Bose–Bose mixture on the edge-centred honeycomb lattice at filling 1/2 + 1/2

Each site of the infinite edge-centred honeycomb lattice (A sites at the corners of hexagons and B sites on their edges) holds any number of bosons a and b, with n = n_a + n_b. An A site (2/5 of all) has 3 neighbours, and a B site has 2 neighbours.
H = −Σ_⟨ij⟩ K_ij + Σ u_i, with K_ij = a_i†a_j + b_i†b_j + h.c. and u = (3/2)n_a(n_a − 1) + (3/2)n_b(n_b − 1) − (3/2)n_a n_b.
Bound e, the lowest energy per site at mean density ⟨n_a⟩ = 1/2 and ⟨n_b⟩ = 1/2.

Bounds and percentage ranges are rounded outwards (lower ends down, upper ends up). Gaps and other percentages come from the printed numbers.

Anderson's bound writes H as a sum of overlapping cluster Hamiltonians h, each at least its lowest level. A chemical potential handles the density: replacing u by v = u + 2.4n shifts e by 2.4. Each h conserves N = Σ n, so small N can be diagonalized (levels at or near the minimum are rounded down, to certified floors). For the tail of large N, h is bounded by a sum of one-site floors, since ±K_ij ≤ n_i + n_j, and minimizing over the composition gives u ≥ (3/8)n² − (3/2)n.
A bond, from A to B, has h = −K₁₂ + (1/3)v₁ + ½v₂. On |0, ab⟩, |b, a⟩, |a, b⟩, |ab, 0⟩ it is [1.65, −1, −1, 0; −1, 2, 0, −1; −1, 0, 2, −1; 0, −1, −1, 1.1]. For N = 0…7 the lowest levels, with their (N_a, N_b), are 0, −0.02 (1, 0), −0.3621 (1, 1), −0.174 (2, 1), −0.289 (2, 2), 0.17 (3, 2), 0.328 (3, 3), 1.068 (4, 3). For whole n the floor is 0.125n² − 0.7n ≥ 0.6n − 3.375 on A and 0.1875n² − 0.55n ≥ 0.6n − 1.7625 on B, so h ≥ 0.6N − 5.1375, which is at least −0.3375 from N = 8 on. So e ≥ −2.4 + 1.2 × (−0.3621) ≥ −2.835.

For the star of bonds around an A site, let h be u + 2.48n at the centre, plus the mean of 1.5u + 3.72n − 3K over its 3 neighbours. For N = 0…5 the lowest levels, with their (N_a, N_b), are 0, 0.02 (1, 0), −0.3 (1, 1), −0.173 (2, 1), −0.298 (2, 2), −0.024 (3, 2), and none is below 0.023 from there to N = 14. For whole n the floor is 0.375n² − 2.02n ≥ 0.75n − 5.08 on the centre and 0.1875n² − 0.51n ≥ 0.75n − 2.0925 on each of 3 tips, so h ≥ 0.75N − 11.3575, which is at least −0.1075 from N = 15 on. The stars add up to H with u replaced by u + 2.48n, so e ≥ −2.48 + 0.4 × (−0.3) ≥ −2.600.

Trial states bound e from above. The best Gutzwiller product of one-site states that was found has probabilities P(0), P(1), … ≈ 0.275, 0.367, 0.253, 0.085, 0.018, 0.002, <0.001, … with |⟨a⟩| = 0.75 and |⟨b⟩| = 0.75 on A, and 0.413, 0.366, 0.176, 0.039, 0.005, 0.001, <0.001, … with |⟨a⟩| = 0.63 and |⟨b⟩| = 0.63 on B. From its unrounded amplitudes, on-site energy −0.1067 and hopping −2.2619 give e ≤ −2.368. Products of clusters of 2 and 1 sites, holding 1/3 of the bonds, give −2.386.

In the table, a cluster's bonds first have equal weights within a class, each with its share of its ends. Then each u, n_a, n_b and bond gets its own weight. The chemical potential is optimized for every entry. Sectors up to the listed N (lower for a row's smaller clusters) are certified one by one, on symmetric states, which hold the lowest level by Perron–Frobenius. Gaps from the reweighted bounds to −2.386 are relative to T = 2.26, the size of the hopping energy in the cluster product.
clusters | sites | N ≤ | states in the largest sector | e ≥ (equal) | e ≥ (reweighted) | gap | seconds
bonds | 2 | 18 | 100 | −2.832 | −2.832 | 20% | 0.6
pairs of adjacent bonds | 3, 3 | 13 | 512 | −2.652 | −2.634 | 11% | 3
stars | 4, 3 | 20 | 14286 | −2.615 | −2.600 | 9.5% | 21

Once averaged over the lattice's symmetries, a state has the same ⟨n⟩, ⟨u⟩ and ⟨K⟩ throughout each class, and reweighting exploits that. The optimum of the equally weighted stars has these uncertified averages:
part | averages | its best share of the class's u or K
α: 1 A site of degree 3 | ⟨n⟩ = 1.10, ⟨u⟩ = −0.28 | 0.99
β: 3 B sites of degree 1 | ⟨n⟩ = 0.71, ⟨u⟩ = −0.19 | 0.99
3 bonds α–β | ⟨K⟩ = 1.69 | 0.99
γ: 1 B site of degree 2 | ⟨n⟩ = 1.01, ⟨u⟩ = −0.23 | 0.01
δ: 2 A sites of degree 1 | ⟨n⟩ = 1.49, ⟨u⟩ = −0.48 | 0.01
2 bonds γ–δ | ⟨K⟩ = 2.35 | 0.01
After reweighting, and leaving out any cluster whose bonds get almost no weight, ⟨u⟩ = −0.29 on A sites, ⟨u⟩ = −0.23 on B sites and ⟨K⟩ = 1.96 on bonds. Leaving the weights of n, of u or of the bonds unoptimized gives −2.611, −2.614 or −2.609. With all weights free, also making equivalent sites agree on every P(n) up to n = 4 adds nothing visible. Thus −2.600 ≤ e ≤ −2.386, and the Gutzwiller bound is too high by 0.79% to 11% of T.

With the hopping scaled by s, using reweighted pairs of adjacent bonds:
s | e ≥ | Gutzwiller e ≤
1/4 | −0.993 | −0.852
1/2 | −1.493 | −1.289
3/4 | −2.053 | −1.813
5/4 | −3.226 | −2.940
3/2 | −3.823 | −3.523
2 | −5.026 | −4.704
As e is concave in s, the true hopping energy at s = 1 is at least (−5.026 + 2.386)/1 = −2.64 and at most (−2.386 + 0.993)/0.75 < −1.857.